The ground-state spin of Fe₈ as a sulfide-bridged trigonal prism with both ends capped

Sites 1, 5, 6, 7, 8 are Fe³⁺ (s = 5/2); sites 2, 3, 4 are Fe²⁺ (s = 2). H = Σ J Sᵢ·Sⱼ over 15 bonds (model values, cm⁻¹):
J = 250 on 1–2, 1–3, 1–4, 2–5, 3–6, 4–7, 5–6, 5–7, 6–7
J = 200 on 5–8, 6–8, 7–8
J = 150 on 2–3, 2–4, 3–4
Without diagonalizing, which total spin from 1/2 to 37/2 has the least energy E(S)? M is the total Sᶻ.

Bounds, including those in the coupled state's steps, are rounded outwards (lower ones down, upper ones up) unless marked “about”. Differences and the percentage come from the printed bounds.

Lieb–Mattis fails on the loop 1–2–3–1, with its 3 antiferromagnetic bonds. A best collinear state turns 3, 4, 5, 8 down and frustrates 1–2, 3–4, 5–8, 6–7, for an energy −17737.5 + 2×4662.5 = −8412.5 and |M| = 1/2.

S(A) sums the spins on the sites A, and a ⊗ b → c gives the sizes of two spins and of their sum. In a coupled state Sᵢ acts as gᵢS(A) (projection theorem), with g = 1 at first. Joining A to B adds the energy K times the product S(A)·S(B), where K = Σ J gᵢgⱼ over the bonds between them:
  Align S(2,8) to 9/2: g = 4/9 for s = 2 and 5/9 for s = 5/2.
  Align S(4,6) to 9/2: g = 4/9 for s = 2 and 5/9 for s = 5/2.
  S(2,8) with S₅, 9/2 ⊗ 5/2 → 2: product (6 − 24.75 − 8.75)/2 = −13.75, K = 250×(4/9) + 200×(5/9) = 2000/9, energy −27500/9; g scales by (24.75 − 13.75)/6 = 11/6 and −5/6.
  S₁ with S(2,5,8), 5/2 ⊗ 2 → 1/2: product (0.75 − 8.75 − 6)/2 = −7, K = 250×(22/27) = 5500/27, energy −38500/27; g scales by (8.75 − 7)/0.75 = 7/3 and −4/3.
  S(1,2,5,8) with S₃, 1/2 ⊗ 2 → 3/2: product (3.75 − 0.75 − 6)/2 = −1.5, K = 250×(7/3) + 150×(−88/81) = 11350/27, energy −5675/9; g scales by (0.75 − 1.5)/3.75 = −1/5 and 6/5.
  S(1,2,3,5,8) with S₇, 3/2 ⊗ 5/2 → 4: product (20 − 3.75 − 8.75)/2 = 3.75, K = 250×(−2/9) + 200×(22/81) = −100/81, energy −125/27; g scales by (3.75 + 3.75)/20 = 3/8 and 5/8.
  S(1,2,3,5,7,8) with S(4,6), 4 ⊗ 9/2 → 1/2: product (0.75 − 20 − 24.75)/2 = −22, K > 234.480, energy < −5158.5.
So min E ≤ −27500/9 − 38500/27 − 5675/9 − 125/27 − 5158.5 < −10275, with S = 1/2. A matrix-product state certifies E(1/2) ≤ −10681. Any sector with a lower bound above that is out.

Split H − 1225M into solvable pieces, whose minima add up to a lower bound. M′ is a piece's own M:
  250 S₂·S₅ − 350M′ is least at 2 ⊗ 5/2 → 1/2: 250×(−7) − 350×(1/2) = −1925; likewise S₃·S₆ and S₄·S₇
  50 S(1,2,3)² − 350M′ is least at spin 5/2: 50×8.75 − 350×(5/2) = −437.5; likewise S(1,2,4)² and S(1,3,4)²
  25 S(5,6,7)² − 75M′ is least at spin 1/2: 25×0.75 − 75×(1/2) = −18.75
  25 S(1,2,3,4)² − 175M′ is least at spin 5/2: 25×8.75 − 175×(5/2) = −218.75
  100 S(5,6,7,8)² − 800M′ is least at spin 3: 100×12 − 800×3 = −1200
Bonds in several pieces get their full J: 2×100 + 50 = 250 on 1–2; 100 + 50 = 150 on 2–3; 200 + 50 = 250 on 5–6 (and bonds equivalent by symmetry). The pieces' fields total 3×350 + 175 = 1225 on 1, 2, 3, 4; 800 + 350 + 75 = 1225 on 5, 6, 7; 800 on 8. The field missing on single spins costs at most 425×(5/2) = 1062.5. Subtract the squares' s(s+1) terms, 7937.5. The sum is −3×1925 − 3×437.5 − 18.75 − 218.75 − 1200 − 1062.5 − 7937.5 = −17525, so at M = S, E(S) ≥ −17525 + 1225S. That reaches −10681 at S ≈ 5.59, and excludes S ≥ 13/2.

A moment bound minimizes ⟨H⟩ requiring only ⟨O†O⟩ ≥ 0 for spin polynomials O of a given degree (at degree 3, scalars and vectors on connected sites), and that S² acts as S(S+1) in the moments used. Optimality adds two facts about a sector's lowest state: ⟨[H, Sᵢ·Sⱼ×Sₖ]⟩ = 0, and ⟨[O, [H, O]]⟩ ≥ 0 for O = Σ c Sᵢ·Sⱼ. Certified bounds on E(S) (costs are for S = 1/2), with a dash where one wasn't run:
S | multiplets | degree 1 (9 moments, <0.1 s) ≥ | degree 2 (100, <0.1 s) ≥ | + optimality (100, 0.1 s) ≥ | + degree 3 (556, 0.8 s) ≥ | trial ≤
1/2 | 3645 | −12338 | −10910 | −10880 | −10742 | −10681
3/2 | 6840 | −12219 | −10762 | −10728 | −10590 | −10533
5/2 | 9225 | −11905 | −10464 | – | – | –
7/2 | 10,590 | −11459 | −10038 | – | – | –
9/2 | 10,900 | −10880 | −9473 | – | – | –
11/2 | 10,285 | −10166 | – | – | – | –
The spins not listed are already excluded.

Degree 1 removes S = 11/2; degree 2 removes S = 5/2, 7/2 and 9/2; optimality removes none; degree 3 removes S = 3/2. E(1/2) is enclosed to 61 cm⁻¹ (0.57% of 10681). So the ground state has S = 1/2, as the collinear state suggests. The lowest level of another spin lies between −10590 + 10681 = 91 and −10533 + 10742 = 209 cm⁻¹ higher. In H − hM, no higher spin crosses before h = 91 cm⁻¹, about 97 T at g = 2 (0.9337 cm⁻¹ per tesla).

Uncertified, symmetrized ⟨Sᵢ·Sⱼ⟩ at S = 1/2 in the last relaxation (trial state in brackets), for one bond of each symmetry class: −3.32 (−3.34) on 1–2, −0.51 (−0.47) on 2–3, −6.02 (−5.97) on 2–5, −2.47 (−2.42) on 5–6, −2.76 (−2.79) on 5–8.